Raising a lower bound with T1 and T2 operators, a few at a time: one C–O σ bond and one unpaired electron of the radical O[CH]O with its O1–C–O3–H6 dihedral at 30°

The radical CH₃O₂ (SMILES O[CH]O, with its heavy atoms numbered from the left), turned about its C–O3 bond so that the dihedral O1–C–O3–H6 is 30° (from 18°). Bond lengths in Å: C–O3 1.36. We keep 3 electrons in 5 localized ROHF/cc-pVDZ orbitals of the doublet, and freeze the other 22. Filled in the mean field: 1 = σ(C–O3). Half filled: 2 = sp(C). Empty: 3 = σ*(C–O3), 4 = outer σ(C–O3), 5 = outer π(C–O3). Outer orbitals lie beyond the valence shells.

Let a_p and b_p remove an up and a down electron from orbital p, and E_pq = a_p†a_q + b_p†b_q. Then H = Σ h_pq E_pq + ½ Σ (pq|rs) (E_pq E_rs − δ_qr E_ps) is defined by these rounded integrals, with h_pq = h_qp and (pq|rs) = (qp|rs) = (rs|pq). Any others are set to zero. That can drop small repulsion integrals, apart from their mean field, which we add to h. With that and the rounding, this H is only a model of the active space. Energies are in millihartree.
h11 = −2306, h22 = −1229, h33 = −1090, h44 = −403, h55 = −370, h12 = 1, h13 = 23, h14 = 199, h15 = 60, h23 = −45, h24 = 73, h25 = −129, h34 = 37, h35 = 11, h45 = 8
(11|11) = 849, (11|22) = 454, (11|33) = 712, (11|44) = 500, (11|55) = 434, (22|22) = 563, (22|33) = 486, (22|44) = 403, (22|55) = 439, (33|33) = 676, (33|44) = 468, (33|55) = 444, (44|44) = 405, (44|55) = 363, (55|55) = 397
(12|12) = 19, (13|13) = 174, (14|14) = 63, (15|15) = 21, (23|23) = 33, (24|24) = 23, (25|25) = 75, (34|34) = 41, (35|35) = 27, (45|45) = 26
(11|12) = −25, (11|13) = −87, (11|14) = −138, (11|15) = −52, (11|23) = 36, (11|24) = −37, (11|25) = 64, (11|34) = −23, (11|35) = −62, (11|45) = 23, (22|12) = 24, (22|13) = 70, (22|14) = −61, (22|24) = −41, (22|25) = 115, (22|34) = −40, (22|35) = −12, (22|45) = −32, (33|12) = −15, (33|13) = −21, (33|14) = −114, (33|15) = −40, (33|23) = 15, (33|24) = −44, (33|25) = 84, (33|34) = −38, (33|35) = −59, (33|45) = 12, (44|13) = 15, (44|14) = −58, (44|15) = −18, (44|23) = 24, (44|24) = −27, (44|25) = 55, (44|34) = −32, (44|35) = −25, (55|13) = 39, (55|14) = −47, (55|15) = −14, (55|24) = −30, (55|25) = 68, (55|34) = −26, (55|35) = −19
(12|13) = 24, (12|23) = 12, (12|25) = 14, (12|34) = −13, (12|35) = 12, (12|45) = −13, (13|15) = −17, (13|23) = −18, (13|24) = −22, (13|25) = 51, (13|34) = −51, (14|15) = 18, (14|23) = −15, (14|24) = 15, (14|25) = −28, (14|34) = 19, (14|35) = 13, (15|35) = 14, (23|45) = −12, (24|25) = −29, (24|34) = 19, (25|34) = −30, (25|35) = −10, (25|45) = −14

E₀ is the lowest energy of this finite-basis H for 3 electrons with total spin 1/2. ⟨H⟩ is linear in the moments γ_pq = ⟨E_pq⟩ and Γ(pq|rs) = ⟨E_pq E_rs⟩ − δ_qr γ_ps, the spin-free one- and two-electron reduced density matrices (RDMs). As H is real, we can take the state to be real, with γ_pq = γ_qp and Γ(pq|rs) = Γ(rs|pq) = Γ(qp|sr). Minimizing ⟨H⟩ over all values of the moments that meet a chosen set of necessary conditions is a semidefinite program, and gives a lower bound (the variational 2-RDM method, or bootstrap).

Our operators are the excitations E_pq, the triplet excitations M_pq = √6 b_p†a_q, the singlet pairs S_pq = b_q a_p + b_p a_q, the triplet pairs T_pq = √6 a_q a_p, the hole pairs S† and T†, and c_p = √2 a_p and c†. The square roots only clear fractions. Averaging a state over all directions of its spin leaves γ and Γ unchanged, so we always do so, for trial states too. Then γ and Γ determine the averages of our operators' products, through ⟨a_p†a_q⟩ = γ_pq/2, ⟨a_p†b_r†b_s a_q⟩ = [2Γ(pq|rs) + Γ(ps|rq)]/6 and ⟨a_p†a_r†a_s a_q⟩ = [Γ(pq|rs) − Γ(ps|rq)]/6, and the same with a and b exchanged.

The N-representability conditions that we impose are:
- Sum rules, two for the number of electrons and one for the total spin: Σ γ_pp = 3, Σ_r Γ(pq|rr) = 2γ_pq and Σ Γ(pq|qp) = 0.
- The square O†O has ⟨O†O⟩ ≥ 0 for every real combination O of the operators in a chosen basis, so that their moment matrix ⟨A†B⟩ is positive semidefinite. It has a block for each type of operator, and the constant 1 counts as type E. Complete blocks give the P (S, T), Q (S†, T†) and G (E, M) conditions.

For a cubic operator O, the three-body terms cancel in the anticommutator {O†, O} = O†O + OO†, which we take as its square. So ⟨{O†, O}⟩ ≥ 0 is one more condition on the same moments (Erdahl). Cubic operators in the basis get blocks of their own, with entries ⟨{A†, B}⟩. The blocks Ec and Ma hold the products E_pq c_r (spin 1/2) and M_pq a_r (spin 3/2), and if complete they give the T2 condition. Sc and Ta hold S_pq c_r (spin 1/2) and T_pq a_r (spin 3/2), and give T1. Not all are independent, as S_pq c_r + S_qr c_p + S_rp c_q = 0. As in the T2′ condition, block Ec can also take linear operators L′ and L″, through ⟨(O + L′)†(O + L′) + (O + L″)(O + L″)†⟩ ≥ 0. We still write this as ⟨{O†, O}⟩, counting L′ and L″ among O's terms and marking them, as in c1′ and c1″.

This H is small enough to diagonalize, so we do that first. To make a trial state, we take the main kets of the exact lowest state, and optimize and round their amplitudes. This trial state, which we don't normalize, gives an upper bound. In its kets, pq creates the singlet pair a_p†b_q† + a_q†b_p†, pp creates a_p†b_p†, and a lone p creates a_p†.
ψ = 1000|11 2⟩ − 74|33 2⟩ − 23|13 5⟩ − 18|44 2⟩ − 14|12 3⟩ + 13|22 3⟩ + 12|14 5⟩ − 11|33 1⟩ + 9|25 1⟩ − 8|34 1⟩ − 7|11 3⟩ + 6|44 1⟩ − 6|55 2⟩ + 5|15 2⟩ + 5|35 2⟩ − 5|45 2⟩ − 3|11 5⟩ − 2|13 2⟩ + 2|13 4⟩ − 2|14 2⟩ + 2|33 5⟩ − 2|34 2⟩ − |34 5⟩
Its energy is U ≈ −4121.877, and its correlation energy, counted from its first ket, is 18.9. The orbitals hold 1.99, 1.00, 0.01, 0.00 and 0.00 electrons. By the gap we mean U minus the lower bound, and by a gain or loss a rise or fall of the lower bound. We also use E₀ to judge our progress and decide when to stop.

We start with every linear and quadratic operator in the basis. The bound is then −4122.794.

At each step we look for single operators or small groups that would rule out the current minimizer, and shortlist them, mainly by cheap estimates that use ψ. We try each candidate by solving again, and keep the one that raises the bound most per operator. Those that we show or work through are picked afterwards: the winner, and a sample that favours large gains and violations. Choices are made before rounding, and ties or very near ties are broken arbitrarily. Gains, losses and computed bounds follow from the rounded gaps, so a very small gain or loss shows as zero. Moments, matrix entries, weights and other diagnostics are each rounded from unrounded values, so they can disagree in the last digits, or show as zero when small. Numbers are computed in floating point unless they are called proved. Proved bounds are rounded outwards, and the windows between them come from the printed numbers, as do percentages. By the minimizer we mean the optimal moments, taken near their analytic centre if they aren't unique.

The dual solution is a certificate: it writes ⟨H⟩ as the bound plus nonnegative terms, such as weighted squares. A term's slack is its value in ψ, so the slacks add up to the gap and show where the bound, or ψ, falls short. In a tight certificate, an operator's square can therefore have a large weight only if the operator nearly annihilates ψ. A certificate's split into squares isn't unique, so squares that we quote in different places can come from different splits.

Step 1. The gap is 0.917. We try 26 candidates, and show 6.
Terms with most slack, taking at most one from each block: the square of M13 + 0.78 M14 + 0.48 M11 + 0.47 M33 + … with weight 96 has 0.16; the square of S15 − 0.62 S23 + 0.5 S34 − 0.34 S44 + … with weight 96 has 0.11.
The off-diagonal moments that lower the minimizer's energy most, relative to ψ, are Γ(14|14) = −0.045 (−0.036 in ψ; coefficient 63 in ⟨H⟩, counting every term with this moment), Γ(13|13) = −0.1492 (−0.1468 in ψ; coefficient 174 in ⟨H⟩), Γ(12|23) = −0.043 (−0.027 in ψ; coefficient 24 in ⟨H⟩) and Γ(11|24) = 0.003 (0.000 in ψ; coefficient −74 in ⟨H⟩).
Gains from some candidates: E11c2, E12c1, E32c3 and E33c2 → 0.020; E13c3, E21c3 and E23c1 → 0.035; E23c1 → 0.009; M11a3, M21a3, M32a3 and M33a4 → 0.010; M22a3 and M31a3 → 0.020; S12c3, S22c1, S23c1 and S33c2 → 0.100.
A larger group can help where its members can't. So when progress is slow, we may also add many of a block's operators at once, and repeatedly drop those that the certificate needs least. Of the groups along the way that are small enough for one step (never over 14) and keep over 15% of the gain that the pruning starts with, we take the one that gains most per operator. Blocks that are hardly violated or lack fewer than four operators are left out. A dash means that the operators added gain too little to be worth pruning, or that pruning left no such group. In block Ec the pruning starts from only 64 of the missing operators.
block | lowest eigenvalue if complete | missing operators | gain from all | group left by pruning | its gain | per operator
Ec | −0.0089 | 135 | 0.891 | E11c2, E12c1, E12c3, E32c1, E32c3, E33c2 | 0.220 | 0.037
Ma | −0.0034 | 50 | 0.676 | M12a3, M13a4, M22a3, M31a2, M31a3, M41a3 | 0.153 | 0.026
Sc | −0.0069 | 50 | 0.459 | S11c2, S12c3, S22c1, S23c1, S33c2 | 0.179 | 0.036
Ta | −0.00020 | 10 | 0.008 | – | – | –
We keep E11c2, E12c1, E12c3, E32c1, E32c3 and E33c2.

If a square averages to −v at the minimizer, forcing it up to zero should raise the bound by about kv²/2, where k is its stiffness. A new operator often gains more than that, since it allows other squares too. One extra solve gives the stiffness of every square: 1/k = gᵀ(∇²Φ)⁻¹g, where g is the gradient of that average with respect to the independent moments, and Φ = −μ Σ log det is the interior-point solver's barrier, summed over the blocks and scalar inequalities, at the central path's point with μ = gap/200.

Step 2. The gap is 0.697. We try 52 candidates, and show 8.
Slack in each block or other part of the certificate, leaving out any that rounds to zero: E 0.18, M 0.13, S 0.14, S† 0.02, T 0.07, Ec 0.16.
The minimizer has Γ(22|23) = 0.0004 (0.0010 in ψ; coefficient 0 in ⟨H⟩) and Γ(23|33) = 0.0012 (0.0008 in ψ; coefficient 30 in ⟨H⟩). For A = E32c2, B = E32c3, C = E33c2 and D = E12c3,
⟨{A†, A}⟩ = γ33 + Γ(22|22) − Γ(22|33) = 0.00182
⟨{A†, B}⟩ = Γ(22|23) − 2Γ(23|33) = −0.00193, ⟨{B†, B}⟩ = 2γ33 + Γ(22|33) + 2Γ(23|32) − Γ(33|33) = 0.01460
⟨{A†, C}⟩ = Γ(22|23) + Γ(23|33) = 0.00152, ⟨{B†, C}⟩ = −γ33 − Γ(33|33) = −0.02453, ⟨{C†, C}⟩ = 2γ33 + 2Γ(33|33) = 0.0491
⟨{A†, D}⟩ = −2Γ(13|23) = −0.0267, ⟨{B†, D}⟩ = 2γ13 + 2Γ(12|23) − Γ(13|33) = −0.0485, ⟨{C†, D}⟩ = −γ13 − Γ(12|23) − Γ(13|33) = 0.0256, ⟨{D†, D}⟩ = 2γ11 − Γ(11|33) + 2Γ(12|21) + Γ(22|33) = 2.00
So O = A + 0.9B + 0.4C + 0.03D has ⟨{O†, O}⟩ = −0.00022, against 0.0036 in ψ.
Adding E32c2 would give the enlarged matrix the lowest eigenvalue −0.0012, whose eigenvector's square has stiffness 95000, which suggests a gain of 0.068. It gains 0.099.
Other candidates:
add | lowest eigenvector of the enlarged matrix | eigenvalue −v | eigenvector's square in ψ | k | kv²/2 | gain
E11c1, E13c3, E22c1 | 0.6 E12c1 + 0.4 E32c3 − 0.4 E11c1 + 0.4 E22c1 + … | −0.00067 | 0.0012 | 58000 | 0.013 | 0.034
E12c2 | 0.6 E12c1 + 0.5 E32c3 + 0.4 E12c2 + 0.3 E11c2 + … | −0.00032 | 0.0010 | 110000 | 0.006 | 0.012
E13c3, E22c1, c1′ | 0.6 E12c1 + 0.4 E32c3 − 0.4 c1′ + 0.4 E22c1 + … | −0.00075 | 0.0011 | 56000 | 0.016 | 0.037
E15c2 | 0.6 E32c3 + 0.6 E12c1 + 0.3 E33c2 + 0.006 E15c2 + … | −0.000060 | 0.0010 | 4900000 | 0.009 | 0.009
E31c3 | 0.7 E32c3 + 0.6 E12c1 + 0.3 E33c2 + 0.05 E31c3 + … | −0.000041 | 0.0010 | 4500000 | 0.004 | 0.005
E42c4 | 0.6 E32c3 + 0.6 E12c1 + 0.3 E33c2 + 0.2 E42c4 + … | −0.000088 | 0.00088 | 3300000 | 0.013 | 0.013
E52c2 | 0.6 E32c3 + 0.6 E12c1 + 0.3 E33c2 − 0.3 E52c2 + … | −0.00010 | 0.00089 | 950000 | 0.005 | 0.009
We keep E32c2, which takes two electrons from sp(C) and puts one into σ*(C–O3).

Step 3. The gap is 0.598. We try 52 candidates, and show 4.
Terms with most slack: the square of E32c3 + 0.95 E12c1 + 0.52 E32c2 + 0.48 E33c2 + … with weight 69 has 0.16; the square of E13 − 0.61 E34 − 0.34 E14 + 0.35 + … with weight 260 has 0.07; the square of S24 − 0.49 S34 + 0.46 S55 + 0.39 S25 + … with weight 101 has 0.06.
Off the diagonal, the energy is lowered most by Γ(14|14) = −0.041 (−0.036 in ψ; coefficient 63 in ⟨H⟩), Γ(11|14) = −0.0029 (−0.0041 in ψ; coefficient −276 in ⟨H⟩), Γ(11|24) = 0.004 (0.000 in ψ; coefficient −74 in ⟨H⟩) and Γ(12|23) = −0.034 (−0.027 in ψ; coefficient 24 in ⟨H⟩).
Gains from some candidates: E12c2 → 0.010; E13c1 → 0.005; E13c2 → 0.022; E31c2 → 0.021.
We again add many operators at once and prune them. In block Ec the pruning starts from only 64 of the missing operators.
block | lowest eigenvalue if complete | missing operators | gain from all | group left by pruning | its gain | per operator
Ec | −0.0039 | 128 | 0.572 | E13c1, E13c3, E21c3, E22c3, E22c4, E25c1, E33c4, E41c1, E42c4, E43c3, E44c4, c4″ | 0.099 | 0.0083
Ma | −0.0019 | 50 | 0.357 | M12a4, M13a4, M22a4, M23a4, M31a4, M41a2, M41a3, M41a4, M42a3 | 0.060 | 0.0067
Sc | −0.0023 | 50 | 0.162 | S11c2, S11c3, S12c3, S13c4, S23c1, S33c1, S33c2, S33c5, S44c1, S44c3, S45c1, S45c3, S55c1, S55c3 | 0.093 | 0.0066
We keep E13c2, which takes two electrons from sp(C) and σ*(C–O3) and puts one into σ(C–O3).

Step 4. The gap is 0.576. We try 52 candidates, and show 10.
add | eigenvector | −v | in ψ | k | kv²/2 | gain
E12c2 | 0.6 E12c1 + 0.5 E32c3 + 0.4 E12c2 + 0.3 E11c2 + … | −0.00028 | 0.00081 | 120000 | 0.005 | 0.009
E13c3, E22c1, c1′ | 0.6 E12c1 + 0.5 E32c3 − 0.3 c1′ + 0.3 E22c1 + … | −0.00048 | 0.00084 | 67000 | 0.008 | 0.023
E15c4 | 0.6 E32c3 + 0.6 E12c1 + 0.3 E32c2 − 0.003 E15c4 + … | −0.000030 | 0.00075 | 11000000 | 0.005 | 0.005
E31c1 | 0.6 E32c3 + 0.6 E12c1 + 0.3 E33c2 + 0.007 E31c1 + … | −0.000090 | 0.00070 | 6100000 | 0.025 | 0.016
E31c2 | 0.7 E32c3 + 0.6 E12c1 + 0.3 E33c2 + 0.01 E31c2 + … | −0.00014 | 0.00070 | 2400000 | 0.024 | 0.022
E32c5 | 0.6 E32c3 + 0.6 E12c1 + 0.3 E32c2 − 0.05 E32c5 + … | −0.000032 | 0.00075 | 8100000 | 0.004 | 0.005
E33c1, c3′ | 0.6 E32c3 + 0.6 E12c1 + 0.3 E11c2 + 0.3 E32c2 + … | −0.00015 | 0.00063 | 4500000 | 0.051 | 0.025
E52c1 | 0.6 E12c1 + 0.6 E32c3 + 0.3 E11c2 + 0.008 E52c1 + … | −0.00012 | 0.00070 | 2800000 | 0.020 | 0.020
E53c5 | 0.6 E32c3 + 0.6 E12c1 + 0.3 E32c2 + 0.07 E53c5 + … | −0.000017 | 0.00076 | 11000000 | 0.002 | 0.003
c3″ | 0.6 E32c3 + 0.6 E12c1 + 0.3 E32c2 + 0.004 c3″ + … | −0.000027 | 0.00076 | 6600000 | 0.002 | 0.004
We keep E31c2, which takes two electrons from σ(C–O3) and sp(C) and puts one into σ*(C–O3). The new certificate has E31c2 in the square of E32c3 + 0.95 E12c1 + 0.49 E32c2 + 0.013 E31c2 + …, with weight 76.

Step 5. The gap is 0.554. We try 52 candidates, and show 8.
add | eigenvector | −v | in ψ | k | kv²/2 | gain
E12c2 | 0.6 E12c1 + 0.5 E32c3 + 0.4 E12c2 + 0.3 E11c2 + … | −0.00028 | 0.00072 | 120000 | 0.005 | 0.008
E13c3, E22c1, c1′ | 0.6 E12c1 + 0.5 E32c3 − 0.3 c1′ + 0.3 E22c1 + … | −0.00048 | 0.00077 | 68000 | 0.008 | 0.024
E14c3 | 0.6 E32c3 + 0.6 E12c1 + 0.3 E11c2 − 0.005 E14c3 + … | −0.00011 | 0.00062 | 6100000 | 0.037 | 0.020
E34c1 | 0.6 E12c1 + 0.6 E32c3 + 0.3 E11c2 − 0.05 E34c1 + … | −0.000052 | 0.00063 | 6500000 | 0.009 | 0.009
E45c1 | 0.6 E32c3 + 0.6 E12c1 + 0.3 E32c2 − 0.06 E45c1 + … | −0.000016 | 0.00065 | 11000000 | 0.001 | 0.003
E52c1 | 0.6 E12c1 + 0.6 E32c3 + 0.3 E11c2 + 0.008 E52c1 + … | −0.00013 | 0.00060 | 2600000 | 0.022 | 0.022
E55c3 | 0.6 E32c3 + 0.6 E12c1 + 0.3 E33c2 − 0.1 E55c3 + … | −0.000039 | 0.00063 | 9000000 | 0.007 | 0.007
c3′ | 0.6 E32c3 + 0.6 E12c1 + 0.3 E33c2 − 0.1 c3′ + … | −0.00013 | 0.00055 | 5300000 | 0.045 | 0.023
We keep c3′.

Step 6. The gap is 0.531. We try 52 candidates, and show 6.
add | eigenvector | −v | in ψ | k | kv²/2 | gain
E12c2 | 0.6 E12c1 + 0.5 E32c3 + 0.4 E12c2 + 0.3 E11c2 + … | −0.00023 | 0.00062 | 120000 | 0.003 | 0.006
E12c4 | 0.6 E32c3 + 0.6 E12c1 + 0.3 E32c2 + 0.003 E12c4 + … | −0.000019 | 0.00055 | 8700000 | 0.002 | 0.003
E13c3, E22c1, c1′ | 0.6 E12c1 + 0.5 E32c3 − 0.3 c1′ + 0.3 E22c1 + … | −0.00042 | 0.00066 | 70000 | 0.006 | 0.022
E14c3 | 0.6 E32c3 + 0.6 E12c1 + 0.3 E33c2 − 0.005 E14c3 + … | −0.00011 | 0.00052 | 6200000 | 0.038 | 0.021
E14c4 | 0.6 E32c3 + 0.6 E12c1 + 0.3 E11c2 + 0.004 E14c4 + … | −0.000034 | 0.00055 | 10000000 | 0.006 | 0.006
E42c2 | 0.6 E32c3 + 0.6 E12c1 + 0.3 E33c2 − 0.2 E42c2 + … | −0.000020 | 0.00057 | 2100000 | <0.001 | 0.001
We keep E14c3, which takes two electrons from σ*(C–O3) and outer σ(C–O3) and puts one into σ(C–O3).

Step 7. The gap is 0.510. We try 56 candidates, and show 10.
Slack by part: E 0.15, M 0.07, S 0.10, S† 0.02, T 0.06, Ec 0.11.
The minimizer has Γ(33|44) = 0.0007 (0.0002 in ψ) and Γ(44|44) = 0.00100 (0.00071 in ψ). For A = M41a3, B = M41a4 and C = M31a4,
⟨{A†, A}⟩ = 3γ44 + Γ(11|33) − 2Γ(11|44) − Γ(13|31) − Γ(14|41) − 2Γ(33|44) − Γ(34|43) = 0.00284
⟨{A†, B}⟩ = Γ(11|34) − Γ(13|41) − 3Γ(34|44) = 0.000600, ⟨{B†, B}⟩ = 3γ44 − Γ(11|44) − 2Γ(14|41) − 3Γ(44|44) = 0.00095
⟨{A†, C}⟩ = −3Γ(34|34) = −0.00830, ⟨{B†, C}⟩ = 3γ34 − 2Γ(11|34) − Γ(13|41) − 3Γ(34|44) = 0.00145, ⟨{C†, C}⟩ = 3γ33 − 2Γ(11|33) + Γ(11|44) − Γ(13|31) − Γ(14|41) − 2Γ(33|44) − Γ(34|43) = 0.0344
So O = A − B + 0.3C has ⟨{O†, O}⟩ = −0.00016, against 0.0013 in ψ.
Adding M31a4, M41a3 and M41a4 would give eigenvalue −0.000077 and stiffness 140000, so we expect less than 0.001. They gain 0.000.
Other candidates:
add | eigenvector | −v | in ψ | k | kv²/2 | gain
E12c2 | 0.6 E12c1 + 0.6 E32c3 + 0.4 E12c2 + 0.3 E11c2 + … | −0.00023 | 0.00058 | 120000 | 0.003 | 0.006
E13c3 | 0.6 E12c1 + 0.6 E32c3 + 0.3 E11c2 − 0.006 E13c3 + … | −0.000078 | 0.00047 | 7200000 | 0.022 | 0.015
E13c3, E22c1, c1′ | 0.6 E12c1 + 0.5 E32c3 − 0.3 c1′ + 0.3 E22c1 + … | −0.00041 | 0.00061 | 69000 | 0.006 | 0.023
E31c4 | 0.6 E32c3 + 0.6 E12c1 + 0.3 E11c2 + 0.03 E31c4 + … | −0.000023 | 0.00050 | 13000000 | 0.003 | 0.005
E41c3 | 0.6 E32c3 + 0.6 E12c1 + 0.3 E33c2 − 0.07 E41c3 + … | −0.000013 | 0.00053 | 7400000 | 0.001 | 0.002
E42c3 | 0.6 E32c3 + 0.6 E12c1 + 0.3 E33c2 + 0.03 E42c3 + … | −0.000011 | 0.00050 | 8700000 | 0.001 | 0.002
E52c1 | 0.6 E12c1 + 0.6 E32c3 + 0.3 E11c2 + 0.007 E52c1 + … | −0.000081 | 0.00049 | 3600000 | 0.012 | 0.014
E53c5 | 0.6 E32c3 + 0.6 E12c1 + 0.3 E33c2 + 0.06 E53c5 + … | −0.000013 | 0.00050 | 14000000 | 0.001 | 0.003
E55c3 | 0.6 E32c3 + 0.6 E12c1 + 0.3 E33c2 − 0.07 E55c3 + … | −0.000020 | 0.00050 | 12000000 | 0.002 | 0.004
We keep E13c3, which takes two electrons from σ*(C–O3) and puts one into σ(C–O3).

Step 8. The gap is 0.495. We try 56 candidates, and show 10.
add | eigenvector | −v | in ψ | k | kv²/2 | gain
E11c1, E22c1 | 0.6 E12c1 + 0.5 E32c3 − 0.3 E11c1 + 0.3 E22c1 + … | −0.00023 | 0.00071 | 87000 | 0.002 | 0.005
E11c3 | 0.6 E32c3 + 0.6 E12c1 + 0.3 E33c2 + 0.002 E11c3 + … | −0.000031 | 0.00043 | 6800000 | 0.003 | 0.005
E12c2 | 0.6 E12c1 + 0.5 E32c3 + 0.4 E12c2 + 0.3 E11c2 + … | −0.00025 | 0.00054 | 110000 | 0.003 | 0.007
E13c4 | 0.6 E12c1 + 0.6 E32c3 + 0.3 E11c2 − 0.003 E13c4 + … | −0.000033 | 0.00045 | 11000000 | 0.006 | 0.006
E14c4 | 0.6 E32c3 + 0.6 E12c1 + 0.3 E11c2 + 0.004 E14c4 + … | −0.000033 | 0.00045 | 12000000 | 0.007 | 0.006
E15c4 | 0.6 E32c3 + 0.6 E12c1 + 0.3 E11c2 − 0.003 E15c4 + … | −0.000033 | 0.00043 | 14000000 | 0.008 | 0.007
E22c1, c1′ | 0.6 E12c1 + 0.5 E32c3 − 0.3 c1′ + 0.3 E22c1 + … | −0.00035 | 0.00061 | 65000 | 0.004 | 0.008
E52c1 | 0.6 E12c1 + 0.6 E32c3 + 0.3 E11c2 + 0.007 E52c1 + … | −0.000083 | 0.00043 | 3600000 | 0.012 | 0.014
E52c2 | 0.6 E32c3 + 0.6 E12c1 + 0.3 E33c2 − 0.2 E52c2 + … | −0.000028 | 0.00043 | 1600000 | 0.001 | 0.002
c4′ | 0.6 E32c3 + 0.6 E12c1 + 0.3 E11c2 + 0.2 c4′ + … | −0.000060 | 0.00044 | 1300000 | 0.002 | 0.005
We keep E52c1, which takes two electrons from σ(C–O3) and sp(C) and puts one into outer π(C–O3).

Step 9. The gap is 0.481. We try 64 candidates, and show 6.
add | eigenvector | −v | in ψ | k | kv²/2 | gain
E11c1, E22c1, E23c1 | 0.6 E12c1 + 0.5 E32c3 − 0.3 E11c1 + 0.3 E22c1 + … | −0.00024 | 0.00069 | 87000 | 0.003 | 0.007
E12c2 | 0.6 E12c1 + 0.5 E32c3 + 0.4 E12c2 + 0.3 E11c2 + … | −0.00025 | 0.00050 | 110000 | 0.003 | 0.007
E13c1 | 0.6 E32c3 + 0.6 E12c1 + 0.3 E33c2 − 0.004 E13c1 + … | −0.000031 | 0.00040 | 6900000 | 0.003 | 0.005
E22c1, c1′ | 0.6 E12c1 + 0.5 E32c3 − 0.3 c1′ + 0.3 E22c1 + … | −0.00033 | 0.00057 | 67000 | 0.004 | 0.007
E42c4 | 0.6 E32c3 + 0.6 E12c1 + 0.3 E33c2 + 0.2 E42c4 + … | −0.000060 | 0.00034 | 5300000 | 0.010 | 0.011
E45c1 | 0.6 E32c3 + 0.6 E12c1 + 0.3 E11c2 − 0.07 E45c1 + … | −0.000021 | 0.00041 | 13000000 | 0.003 | 0.004
We keep E42c4, which takes two electrons from sp(C) and outer σ(C–O3) and puts one into outer σ(C–O3).

Step 10. The gap is 0.470. We try 51 candidates, and show 7.
add | eigenvector | −v | in ψ | k | kv²/2 | gain
E12c2 | 0.6 E12c1 + 0.5 E32c3 + 0.4 E12c2 + 0.3 E11c2 + … | −0.00030 | 0.00046 | 94000 | 0.004 | 0.007
E13c4 | 0.6 E12c1 + 0.6 E32c3 + 0.3 E11c2 − 0.005 E13c4 + … | −0.000058 | 0.00030 | 7900000 | 0.013 | 0.011
E15c4 | 0.6 E32c3 + 0.6 E12c1 + 0.3 E11c2 − 0.002 E15c4 + … | −0.000018 | 0.00034 | 17000000 | 0.003 | 0.004
E22c1, c1′ | 0.5 E12c1 + 0.5 E32c3 − 0.4 c1′ + 0.4 E22c1 + … | −0.00043 | 0.00053 | 59000 | 0.005 | 0.009
E31c4 | 0.6 E32c3 + 0.6 E12c1 + 0.3 E11c2 + 0.04 E31c4 + … | −0.000039 | 0.00032 | 12000000 | 0.009 | 0.008
E44c2 | 0.5 E32c3 + 0.5 E12c1 + 0.4 E42c4 + 0.2 E44c2 + … | −0.000087 | 0.00021 | 2600000 | 0.010 | 0.014
E45c1 | 0.6 E32c3 + 0.6 E12c1 + 0.3 E33c2 − 0.06 E45c1 + … | −0.000015 | 0.00035 | 15000000 | 0.002 | 0.003
We keep E44c2, which takes two electrons from sp(C) and outer σ(C–O3) and puts one into outer σ(C–O3).

Step 11. The gap is 0.456. We try 64 candidates, and show 9.
The minimizer has Γ(11|12) = 0.0026 (0.0002 in ψ; coefficient −50 in ⟨H⟩) and γ24 = 0.0020 (−0.0002 in ψ; coefficient 146 in ⟨H⟩). For A = M21a3, B = M11a3 and C = M41a3,
⟨{A†, A}⟩ = 3γ22 − 2Γ(11|22) + Γ(11|33) − Γ(12|21) − Γ(13|31) − 2Γ(22|33) − Γ(23|32) = 0.00138
⟨{A†, B}⟩ = 3γ12 − 3Γ(11|12) − 2Γ(12|33) − Γ(13|32) = −0.00192, ⟨{B†, B}⟩ = 3γ11 − 3Γ(11|11) − Γ(11|33) − 2Γ(13|31) = 0.00310
⟨{A†, C}⟩ = 3γ24 − 2Γ(11|24) − Γ(12|41) − Γ(23|34) − 2Γ(24|33) = 0.00086, ⟨{B†, C}⟩ = 3γ14 − 3Γ(11|14) − Γ(13|34) − 2Γ(14|33) = 0.00038, ⟨{C†, C}⟩ = 3γ44 + Γ(11|33) − 2Γ(11|44) − Γ(13|31) − Γ(14|41) − 2Γ(33|44) − Γ(34|43) = 0.0029
So O = A + 0.6B − 0.4C has ⟨{O†, O}⟩ = −0.00021, against 0.0027 in ψ.
Adding M11a3, M21a3 and M41a3 would give eigenvalue −0.00014 and stiffness 20000, so we expect less than 0.001. They gain 0.001.
Other candidates:
add | eigenvector | −v | in ψ | k | kv²/2 | gain
E11c1, E22c1 | 0.6 E12c1 + 0.5 E32c3 − 0.4 E11c1 + 0.4 E22c1 + … | −0.00039 | 0.00070 | 64000 | 0.005 | 0.009
E11c3, E31c4 | 0.6 E32c3 + 0.6 E12c1 + 0.3 E42c4 + 0.3 E11c2 + … | −0.000062 | 0.00019 | 9200000 | 0.018 | 0.014
E12c2 | 0.6 E12c1 + 0.5 E32c3 + 0.5 E12c2 + 0.3 E11c2 + … | −0.00040 | 0.00044 | 85000 | 0.007 | 0.010
E13c4 | 0.6 E12c1 + 0.5 E32c3 + 0.4 E42c4 − 0.005 E13c4 + … | −0.000058 | 0.00019 | 9600000 | 0.016 | 0.013
E22c1, c1′ | 0.5 E12c1 + 0.5 E32c3 − 0.4 c1′ + 0.4 E22c1 + … | −0.00055 | 0.00056 | 54000 | 0.008 | 0.012
E22c3, E31c4 | 0.6 E32c3 + 0.6 E12c1 + 0.3 E42c4 + 0.3 E11c2 + … | −0.000062 | 0.00020 | 9300000 | 0.018 | 0.014
E32c5 | 0.6 E32c3 + 0.6 E12c1 + 0.3 E42c4 − 0.03 E32c5 + … | −0.000012 | 0.00024 | 18000000 | 0.001 | 0.003
M11a3, M21a3, M33a4 | 0.8 M21a3 + 0.6 M11a3 + 0.2 M33a4 | −0.000089 | 0.0015 | 21000 | <0.001 | 0.000
We keep E13c4, which takes two electrons from σ*(C–O3) and outer σ(C–O3) and puts one into σ(C–O3).

Step 12. The gap is 0.443. We try 61 candidates, and show 9.
Terms with most slack: the square of E34 − 0.63 E13 + 0.46 E35 − 0.31 E22 + … with weight 157 has 0.07; the square of E32c3 + 0.95 E12c1 + 0.62 E42c4 + 0.48 E33c2 + … with weight 82 has 0.05; the square of T14 + 0.98 T25 − 0.77 T13 − 0.58 T15 + … with weight 51 has 0.05.
Off the diagonal, the energy is lowered most by Γ(11|24) = 0.004 (0.000 in ψ; coefficient −74 in ⟨H⟩), Γ(11|14) = −0.0030 (−0.0041 in ψ; coefficient −276 in ⟨H⟩), Γ(14|14) = −0.040 (−0.036 in ψ; coefficient 63 in ⟨H⟩) and Γ(11|23) = −0.0161 (−0.0138 in ψ; coefficient 72 in ⟨H⟩).
The minimizer has Γ(11|12) = 0.0027 (0.0002 in ψ; coefficient −50 in ⟨H⟩) and γ24 = 0.0020 (−0.0002 in ψ; coefficient 146 in ⟨H⟩). For A = M21a3, B = M11a3 and C = M41a3,
⟨{A†, A}⟩ = 3γ22 − 2Γ(11|22) + Γ(11|33) − Γ(12|21) − Γ(13|31) − 2Γ(22|33) − Γ(23|32) = 0.00131
⟨{A†, B}⟩ = 3γ12 − 3Γ(11|12) − 2Γ(12|33) − Γ(13|32) = −0.00201, ⟨{B†, B}⟩ = 3γ11 − 3Γ(11|11) − Γ(11|33) − 2Γ(13|31) = 0.0031
⟨{A†, C}⟩ = 3γ24 − 2Γ(11|24) − Γ(12|41) − Γ(23|34) − 2Γ(24|33) = 0.00085, ⟨{B†, C}⟩ = 3γ14 − 3Γ(11|14) − Γ(13|34) − 2Γ(14|33) = 0.0004, ⟨{C†, C}⟩ = 3γ44 + Γ(11|33) − 2Γ(11|44) − Γ(13|31) − Γ(14|41) − 2Γ(33|44) − Γ(34|43) = 0.0030
So O = A + 0.6B − 0.3C has ⟨{O†, O}⟩ = −0.00037, against 0.0026 in ψ.
Adding M11a3, M21a3 and M41a3 would give eigenvalue −0.00026 and stiffness 20000, so we expect 0.001. They gain 0.000.
Other candidates:
add | eigenvector | −v | in ψ | k | kv²/2 | gain
E12c2 | 0.6 E12c1 + 0.5 E12c2 + 0.5 E32c3 + 0.3 E11c2 + … | −0.00044 | 0.00043 | 79000 | 0.008 | 0.011
E14c4 | 0.6 E32c3 + 0.6 E12c1 + 0.3 E42c4 + 0.004 E14c4 + … | −0.000031 | 0.00019 | 17000000 | 0.008 | 0.007
E22c1, E41c3, c1′ | 0.5 E12c1 − 0.4 c1′ + 0.4 E22c1 + 0.4 E32c3 + … | −0.00073 | 0.00060 | 46000 | 0.012 | 0.014
E22c1, c1′ | 0.5 E12c1 + 0.4 E32c3 − 0.4 c1′ + 0.4 E22c1 + … | −0.00063 | 0.00054 | 51000 | 0.010 | 0.013
E22c3 | 0.6 E32c3 + 0.5 E12c1 + 0.3 E42c4 + 0.004 E22c3 + … | −0.000026 | 0.00019 | 9400000 | 0.003 | 0.005
E34c1 | 0.6 E32c3 + 0.6 E12c1 + 0.3 E42c4 + 0.2 E34c1 + … | −0.000056 | 0.00025 | 2700000 | 0.004 | 0.008
E52c2 | 0.6 E32c3 + 0.5 E12c1 + 0.3 E42c4 − 0.2 E52c2 + … | −0.000028 | 0.00020 | 1600000 | 0.001 | 0.002
c1″ | 0.6 E32c3 + 0.6 E12c1 + 0.3 E42c4 + 0.1 c1″ + … | −0.000066 | 0.00024 | 2100000 | 0.005 | 0.008
We keep E12c2, which takes two electrons from sp(C) and puts one into σ(C–O3).

Step 13. The gap is 0.432. We try 45 candidates, and show 7.
The minimizer has Γ(11|33) = 0.0013 (0.0019 in ψ). For A = S11c3, B = S44c3 and C = S33c2,
⟨{A†, A}⟩ = 8 − 8γ11 − 4γ33 + 4Γ(11|11) + 4Γ(11|33) = 0.00329
⟨{A†, B}⟩ = 4Γ(14|14) = −0.159, ⟨{B†, B}⟩ = 8 − 4γ33 − 8γ44 + 4Γ(33|44) + 4Γ(44|44) = 7.94
⟨{A†, C}⟩ = −4Γ(12|13) = 0.058, ⟨{B†, C}⟩ = −4Γ(24|34) = 0.00, ⟨{C†, C}⟩ = 8 − 4γ22 − 8γ33 + 4Γ(22|33) + 4Γ(33|33) = 3.99
So O = A + 0.02B − 0.01C has ⟨{O†, O}⟩ = −0.00066, against 0.0011 in ψ.
Adding S11c3, S33c2 and S44c3 would give eigenvalue −0.00072 and stiffness 29000, so we expect 0.008. They gain 0.007, though none of them helps alone.
Other candidates:
add | eigenvector | −v | in ψ | k | kv²/2 | gain
E23c1, E43c1 | 0.5 E12c1 + 0.5 E32c3 + 0.4 E42c4 + 0.3 E43c1 + … | −0.00011 | 0.00037 | 750000 | 0.005 | 0.015
E31c1 | 0.6 E32c3 + 0.5 E12c1 + 0.4 E42c4 + 0.03 E31c1 + … | −0.00010 | 0.00020 | 1700000 | 0.009 | 0.015
E33c1 | 0.6 E32c3 + 0.6 E12c1 + 0.4 E42c4 + 0.06 E33c1 + … | −0.000018 | 0.00022 | 6800000 | 0.001 | 0.002
E33c3 | 0.6 E32c3 + 0.5 E12c1 + 0.4 E42c4 − 0.08 E33c3 + … | −0.000014 | 0.00017 | 11000000 | 0.001 | 0.002
E34c1 | 0.6 E32c3 + 0.6 E12c1 + 0.3 E42c4 + 0.1 E34c1 + … | −0.000030 | 0.00020 | 5500000 | 0.002 | 0.005
E52c2 | 0.6 E32c3 + 0.5 E12c1 + 0.4 E42c4 − 0.3 E52c2 + … | −0.000039 | 0.00018 | 1200000 | 0.001 | 0.002
We keep E31c1, which takes two electrons from σ(C–O3) and puts one into σ*(C–O3).

Step 14. The gap is 0.417. We try 62 candidates, and show 6.
add | eigenvector | −v | in ψ | k | kv²/2 | gain
E11c1, E33c1 | 0.5 E32c3 + 0.5 E12c1 + 0.4 E42c4 + 0.3 E11c2 + … | −0.000022 | 0.00020 | 6600000 | 0.002 | 0.003
E12c4 | 0.5 E32c3 + 0.5 E12c1 + 0.4 E42c4 + 0.005 E12c4 + … | −0.000050 | 0.00016 | 6400000 | 0.008 | 0.010
E23c1, E33c1, E55c1 | 0.5 E12c1 + 0.4 E32c3 − 0.3 E55c1 + 0.3 E23c1 + … | −0.00016 | 0.00049 | 260000 | 0.003 | 0.013
E35c3 | 0.6 E32c3 + 0.5 E12c1 + 0.4 E42c4 + 0.021 E35c3 + … | −0.0000061 | 0.00017 | 19000000 | <0.001 | 0.001
E45c1 | 0.6 E32c3 + 0.5 E12c1 + 0.4 E42c4 − 0.05 E45c1 + … | −0.0000094 | 0.00017 | 22000000 | 0.001 | 0.002
S11c3, S22c3, S44c3 | S11c3 + 0.2 S22c3 + 0.02 S44c3 | −0.000083 | 0.0018 | 24000 | <0.001 | 0.000
We keep E12c4, which takes two electrons from sp(C) and outer σ(C–O3) and puts one into σ(C–O3).

Step 15. The gap is 0.407. We try 58 candidates, and show 8.
The minimizer has Γ(11|33) = 0.0014 (0.0019 in ψ). For A = S11c3, B = S44c3 and C = S33c5,
⟨{A†, A}⟩ = 8 − 8γ11 − 4γ33 + 4Γ(11|11) + 4Γ(11|33) = 0.00323
⟨{A†, B}⟩ = 4Γ(14|14) = −0.1581, ⟨{B†, B}⟩ = 8 − 4γ33 − 8γ44 + 4Γ(33|44) + 4Γ(44|44) = 7.94
⟨{A†, C}⟩ = −4Γ(13|15) = −0.040, ⟨{B†, C}⟩ = −4Γ(34|54) = 0.00, ⟨{C†, C}⟩ = 8 − 8γ33 − 4γ55 + 4Γ(33|33) + 4Γ(33|55) = 7.94
So O = A + 0.02B + 0.005C has ⟨{O†, O}⟩ = −0.00012, against 0.0016 in ψ.
Adding S11c3, S33c5 and S44c3 would give eigenvalue −0.00012 and stiffness 28000, so we expect less than 0.001. They gain 0.000.
Other candidates:
add | eigenvector | −v | in ψ | k | kv²/2 | gain
E13c1 | 0.5 E32c3 + 0.5 E12c1 + 0.4 E42c4 − 0.002 E13c1 + … | −0.0000072 | 0.00015 | 21000000 | 0.001 | 0.001
E14c4 | 0.5 E32c3 + 0.5 E12c1 + 0.4 E42c4 + 0.004 E14c4 + … | −0.000027 | 0.00015 | 23000000 | 0.008 | 0.007
E21c2 | 0.5 E32c3 + 0.5 E12c1 + 0.4 E42c4 + 0.005 E21c2 + … | −0.000029 | 0.00017 | 5400000 | 0.002 | 0.005
E23c1, E41c3, E43c1 | 0.5 E12c1 + 0.4 E23c1 + 0.4 E43c1 + 0.4 E32c3 + … | −0.00019 | 0.0011 | 59000 | 0.001 | 0.009
E42c5 | 0.5 E32c3 + 0.5 E12c1 + 0.4 E42c4 + 0.04 E42c5 + … | −0.0000034 | 0.00015 | 28000000 | <0.001 | 0.001
E43c1 | 0.5 E12c1 + 0.5 E32c3 + 0.4 E42c4 + 0.2 E43c1 + … | −0.000036 | 0.00018 | 5000000 | 0.003 | 0.006
E52c5 | 0.5 E32c3 + 0.5 E12c1 + 0.4 E42c4 + 0.04 E52c5 + … | −0.0000066 | 0.00015 | 26000000 | 0.001 | 0.002
We keep E14c4, which takes two electrons from outer σ(C–O3) and puts one into σ(C–O3).

Step 16. The gap is 0.400. We try 55 candidates, and show 8.
add | eigenvector | −v | in ψ | k | kv²/2 | gain
E11c1, E22c1, c1″ | 0.6 E11c1 − 0.6 E22c1 − 0.5 c1″ + 0.2 E12c2 + … | −0.00068 | 0.00062 | 89000 | 0.021 | 0.034
E22c2, c2′ | 0.6 E32c3 + 0.5 E12c1 + 0.4 E42c4 + 0.3 E32c2 + … | −0.000032 | 0.00016 | 12000000 | 0.006 | 0.007
E23c1, E41c3, E43c1 | 0.5 E12c1 + 0.4 E43c1 + 0.4 E23c1 + 0.4 E32c3 + … | −0.00018 | 0.0010 | 63000 | 0.001 | 0.009
E23c1, E43c1 | 0.5 E12c1 + 0.5 E32c3 + 0.4 E42c4 + 0.3 E11c2 + … | −0.000072 | 0.00028 | 1000000 | 0.003 | 0.009
E42c2 | 0.5 E32c3 + 0.5 E12c1 + 0.4 E42c4 − 0.1 E42c2 + … | −0.000018 | 0.00016 | 2700000 | <0.001 | 0.001
E43c1 | 0.5 E12c1 + 0.5 E32c3 + 0.4 E42c4 + 0.2 E43c1 + … | −0.000037 | 0.00017 | 5000000 | 0.003 | 0.006
c4′ | 0.5 E32c3 + 0.5 E12c1 + 0.4 E42c4 + 0.1 c4′ + … | −0.000017 | 0.00016 | 2700000 | <0.001 | 0.001
S11c3, S33c5, S44c3 | S11c3 + 0.02 S44c3 + 0.005 S33c5 | −0.00011 | 0.0016 | 28000 | <0.001 | 0.000
We keep E11c1, E22c1 and c1″. To see why E11c1 and E22c1 go together, note that E11c1|11 2⟩ = E22c1|11 2⟩. So this ket of ψ is annihilated by E11c1 − E22c1. Its square averages to 0.015 in ψ, against 2.0 for E11c1 alone. The new certificate has E22c1 in the square of E11c1 − 0.99 E22c1 − 0.77 c1″ + 0.06 E12c2 + …, with weight 38, and its cross terms with E22c1 supply 8.8 of the coefficient 19 of Γ(12|12) in ⟨H⟩.

Step 17. The gap is 0.366. We try 50 candidates, and show 8.
Slack by part: E 0.136, M 0.038, S 0.042, S† 0.005, T 0.045, Ec 0.100.
add | eigenvector | −v | in ψ | k | kv²/2 | gain
E14c2 | 0.6 E11c1 − 0.6 E22c1 − 0.4 c1″ + 0.003 E14c2 + … | −0.000015 | 0.00056 | 4000000 | <0.001 | 0.002
E15c5 | 0.6 E11c1 − 0.6 E22c1 − 0.5 c1″ + 0.008 E15c5 + … | −0.00013 | 0.00051 | 2400000 | 0.020 | 0.014
E21c2 | 0.5 E11c1 − 0.4 E22c1 − 0.4 c3′ − 0.006 E21c2 + … | −0.000027 | 0.00045 | 5700000 | 0.002 | 0.004
E21c3 | 0.5 E11c1 − 0.5 E22c1 + 0.4 E32c3 + 0.05 E21c3 + … | −0.000011 | 0.00040 | 6500000 | <0.001 | 0.002
E42c5 | 0.6 E11c1 − 0.6 E22c1 − 0.5 c1″ − 0.1 E42c5 + … | −0.000033 | 0.00059 | 4900000 | 0.003 | 0.004
E43c1 | 0.5 E11c1 − 0.5 E22c1 − 0.4 c1″ − 0.2 E43c1 + … | −0.000047 | 0.00051 | 2600000 | 0.003 | 0.006
E44c1 | 0.5 E11c1 − 0.5 E22c1 − 0.3 c1″ − 0.2 E44c1 + … | −0.000086 | 0.00051 | 1900000 | 0.007 | 0.010
E55c1 | 0.5 c1″ − 0.5 E11c1 + 0.5 E22c1 − 0.2 E55c1 + … | −0.00011 | 0.00049 | 3000000 | 0.018 | 0.016
We keep E55c1, which takes two electrons from σ(C–O3) and outer π(C–O3) and puts one into outer π(C–O3). The new certificate has E55c1 in the square of E42c4 + c1″ + 0.92 E12c1 − 0.44 E55c1 + …, with weight 31.

At step 12 we also tried adding many operators at once and pruning them, but got no better small group. With 24 operators added, the bound is −4122.227 and the gap is 0.350. We stop here to keep the program small.

To judge what completing one block would gain, we can add up kv²/2 over the negative eigenvectors that it would have at the last minimizer:
block | lowest eigenvalue | Σ kv²/2 | gain
Ec | −0.0016 | 0.90 | 0.324
Ma | −0.00089 | 0.081 | 0.122
Sc | −0.0018 | 0.084 | 0.107
Ta | 0.0011 | 0 | 0.000
Completing every cubic block would leave a gap of 0.026.

A cheaper search takes the candidate with the highest score per operator at each step, without trying the others. Let −v be the lowest eigenvalue that the candidate's block would have at the minimizer, and s the average in ψ of that eigenvector's square. To offset the factors √6, we divide the violations in blocks Ma and Ta by 1.5 before comparing them. From the same start, each score picks up to 13 operators, and stops sooner if it finds no candidate that fits. These are its picks, and the gap after each:
By the violation v: E23c1 → 0.908; E21c1 → 0.893; E21c3 → 0.792; E23c3 → 0.714; E31c3 → 0.649; E31c1 → 0.614; E11c3 and E22c3 → 0.584; E22c1 → 0.565; E11c1 and E13c3 → 0.524; E25c3 → 0.501; E41c1 → 0.483.
By the relative violation v/(v + s): E23c1 → 0.908; E21c1 → 0.893; E21c3 → 0.792; E23c3 → 0.714; E31c3 → 0.649; E31c1 → 0.614; E11c3 and E22c3 → 0.584; E22c1 → 0.565; E11c1 and E13c3 → 0.524; E25c3 → 0.501; E54c3 → 0.487.
By their product v²/(v + s): E23c1 → 0.908; S11c2, S12c3, S23c1 and S33c2 → 0.815; S22c1 → 0.738; S33c1, S34c1 and S44c1 → 0.713; S13c4, S45c1 and S55c1 → 0.700; S22c3 → 0.686.
By the estimate kv²/2, capped at gap × v/(v + s): E13c3, E21c3 and E23c1 → 0.882; E21c1 → 0.751; E23c3 → 0.670; E25c3 → 0.615; E31c1 → 0.584; E41c1 → 0.567; E44c4 → 0.548; E11c3, E22c1, E22c3 and E34c4 → 0.479.
The search above, which also added many operators at once and pruned them, left 0.481 after 13 operators.

The sum-of-squares certificate for the conditions that we chose, rounded to rational numbers and verified in exact arithmetic, proves E₀ ≥ −4122.228. These are some of its main squares:
weight | operator | slack
500 | E13 − 0.24 E14 + 0.22 E25 + 0.24 + … | 0.046
231 | E14 − 0.66 E25 + 0.27 E24 + 0.4 + … | 0.016
129 | M14 + 0.63 M13 − 0.17 M34 + 0.11 M11 + … | 0.019
32 | S11† − 0.1 S13† + 0.07 S33† − 0.03 S12† + … | 0.003
81 | E32c3 + 0.97 E12c1 + 0.88 E42c4 + 0.49 E11c2 + … | 0.034
39 | c1″ − 0.99 E11c1 + 0.98 E22c1 − 0.32 E55c1 + … | 0.070
Since M14 takes an electron from the nearly empty outer σ(C–O3), it nearly annihilates ψ, and its square averages to only 0.0025 there.
Note that S11†|33 2⟩ = S33†|11 2⟩. These kets have amplitudes −74 and 1000 in ψ, so they cancel in S11† + 0.074 S33†. Its square averages to 0.0026 in ψ, against 0.024 for S11† alone.
Note that E12c1|11 2⟩ = −0.5 E11c2|11 2⟩. So this ket of ψ is annihilated by E12c1 + 0.5 E11c2. Its square averages to 0.004 in ψ, against 2.0 for E12c1 alone.

With the trial state, we have proved −4122.228 ≤ E₀ ≤ −4121.877, a window of 0.351, or 1.9% of ψ's correlation energy. Our earlier diagonalization gave E₀ ≈ −4121.903, so the lower bound is off by 0.325 and the upper by 0.026.